Gap of a valence-bond solid of spins 3/2 and 1

An infinite chain repeats the sites A, B, C, D, of spins 3/2, 1, 1, 3/2. H = Σhᵢ has P(5/2) on AB, P(2) on BC, P(5/2) on CD and P(2) + (1/2)P(3) on DA, where P(J) projects two neighbours on total spin J. Bound the bulk gap Δ.

All bounds are rounded outwards (lower ones down, upper ones up). The percentage width comes from the printed bounds, as does the percentage after “at least”, which is rounded down.

The ground state Ω has n = 1, 1, 1, 2 spin-½ singlets on AB, BC, CD, DA, which caps J at 3/2, 1, 3/2, 1, and is unique by the AKLT argument. With x = Sᵢ·Sᵢ₊₁:
AB, CD: J = 1/2, 3/2, 5/2 has x = −5/2, −1, 3/2, so h = (2x + 5)(x + 1)/20
BC: J = 0, 1, 2 has x = −2, −1, 1, so h = (x + 2)(x + 1)/6
DA: J = 0, 1, 2, 3 has x = −15/4, −11/4, −3/4, 9/4, so h = −(4x + 15)(4x + 11)(12x − 31)/3840

Upper bounds. The single mode ΣuᵢSᵢᶻΩ is orthogonal to Ω. Sᵢᶻ raises a bond's total spin J by at most 1, so the bond costs K|uᵢ − uᵢ₊₁|², with K the product of the top J's probability, the mean squared matrix element and the first penalty. Correlations are ⟨SᵢᶻSⱼᶻ⟩ = (Sᵢ+1)(Sⱼ+1)/3 times −n/(n+2) for each bond between.
bond | J: probability | squared element | K | −n/(n+2)
AB | 1/2: 4/9, 3/2: 5/9 | 3/2 → 5/2: 3/10 | 1/6 | −1/3
BC | 0: 1/3, 1: 2/3 | 1 → 2: 5/18 | 5/27 | −1/3
CD | 1/2: 4/9, 3/2: 5/9 | 3/2 → 5/2: 3/10 | 1/6 | −1/3
DA | 0: 3/8, 1: 5/8 | 1 → 2: 2/3 | 5/12 | −1/2
For uᵢ = (−1)ⁱ a cell has energy 101/27 and squared norm 1901/159, so Δ ≤ 0.313. Optimizing a plane wave that alters Ω's matrix-product tensors on 1, 2, 3, 4 sites (11, 36, 108, 374 parameters, 0.5 s) gives Δ ≤ 0.307, 0.2825, 0.28127, 0.28115 at a phase per cell of 0. On 3 sites, waves with Sᶻ = 0, 1, 2 give 0.28127, 0.28127, 0.551.

On three sites the penalized spins of the two bonds overlap by 6j symbols. The lowest sectors of h₁ + h₂ with several states in which both bonds can be penalized:
sites | total spin | bond spins | overlaps | least nonzero level
ABC | 3/2 | 5/2 × 2 | [[√5/10]] | 20E² − 40E + 19 = 0, E = (10 − √5)/10
ABC | 5/2 | 5/2 × 2 | [[√30/10]] | 10E² − 20E + 7 = 0, E = (10 − √30)/10
CDA | 1 | 5/2 × 2 | [[√5/10]] | 20E² − 40E + 19 = 0, E = (10 − √5)/10
CDA | 2 | 5/2 × 2,3 | [[√35/10,√2/10]] | 200E³ − 500E² + 328E − 63 = 0, E = 0.3690
CDA | 3 | 5/2 × 2,3 | [[2√5/5,√5/5]] | 10E² − 25E + 11 = 0, E = (25 − √185)/20
BCD has the same least levels as ABC.
DAB has the same least levels as CDA.
Over all sectors, listed or not, the nonzero levels are at least 0.4522 on ABC and BCD; 0.3689 on CDA and DAB. As H² ≥ Σ(hᵢ + hᵢ₊₁)² − Σhᵢ², and h² is at most its largest weight times h, H² ≥ γH holds with γ, set by DA, equal to 0.3689 + 0.3689 − 1, which is not positive.

Lower bounds. Let εₘ be the least nonzero level of m consecutive terms with open ends. Terms more than 1 apart commute, so their products are ≥ 0, and ‖h‖ ≤ 1. Squaring the block and adding its translates, as Knabe did, then gives Δ ≥ (mεₘ − 1)/(m − 1). Gosset and Mozgunov's weights j(m + 1 − j) on the terms give (28/27)(ε₆ − 3/28) at m = 6. More flexibly, a semidefinite program makes Σᵢⱼhᵢhⱼ/(m − |i − j|) − γΣhᵢ/m + Y⊗1 − 1⊗Y ≥ 0 on the block, where Y acts on the excited states of m − 1 terms, within each total spin. Over all translates Y cancels and only distant products are missing, so H² ≥ γH and Δ ≥ γ.
m | largest matrix | εₘ ≥ | its total spin and sites | Knabe | Gosset–Mozgunov | unknowns in Y | γ | seconds
2 | 3 | 0.3689 | 2, CDA | none | none | 5 | fails (≈ −0.16) | 0.04
3 | 8 | 0.3324 | 1, CDAB | none | 0.045 | 42 | 0.215 | 0.3
4 | 24 | 0.3204 | 2, BCDAB | 0.0938 | 0.143 | 344 | 0.2774 | 0.4
5 | 81 | 0.3185 | 5/2, ABCDAB | 0.148 | 0.192 | 3084 | 0.28043 | 8
6 | 220 | 0.3104 | 2, CDABCDA | 0.172 | 0.210 | – | not run | 0.3

What mattered at m = 4. Each version of that inequality is limited by a worst block state (uncertified), whose products at distance 0, 1, … add up to about the best γ, in units of its energy. With Y = 0 it has 15, 35, 35, 15% of its energy on successive terms (averaged over degenerate states), whereas Y forces equal shares, on average over where the block starts.
version | % of its energy in the leading parts of h | products by distance | γ
Y = 0 | DA(2): 40, AB(5/2): 24, CD(5/2): 24, BC(2): 10, the rest: 2 | 0.989, −0.937, 0.082, 0.001 | 0.134
no products beyond distance 1 | DA(2): 29, AB(5/2): 25, CD(5/2): 25, BC(2): 20, the rest: 1 | 0.9951, −0.9056 | 0.0894
full | DA(2): 31, AB(5/2): 25, CD(5/2): 25, BC(2): 19, the rest: <1 | 0.998, −0.801, 0.079, 0.002 | 0.2774

So 0.28043 ≤ Δ ≤ 0.28115, a width of 0.26% of the upper bound. The bound from the best explicit u above is too high by at least 11%.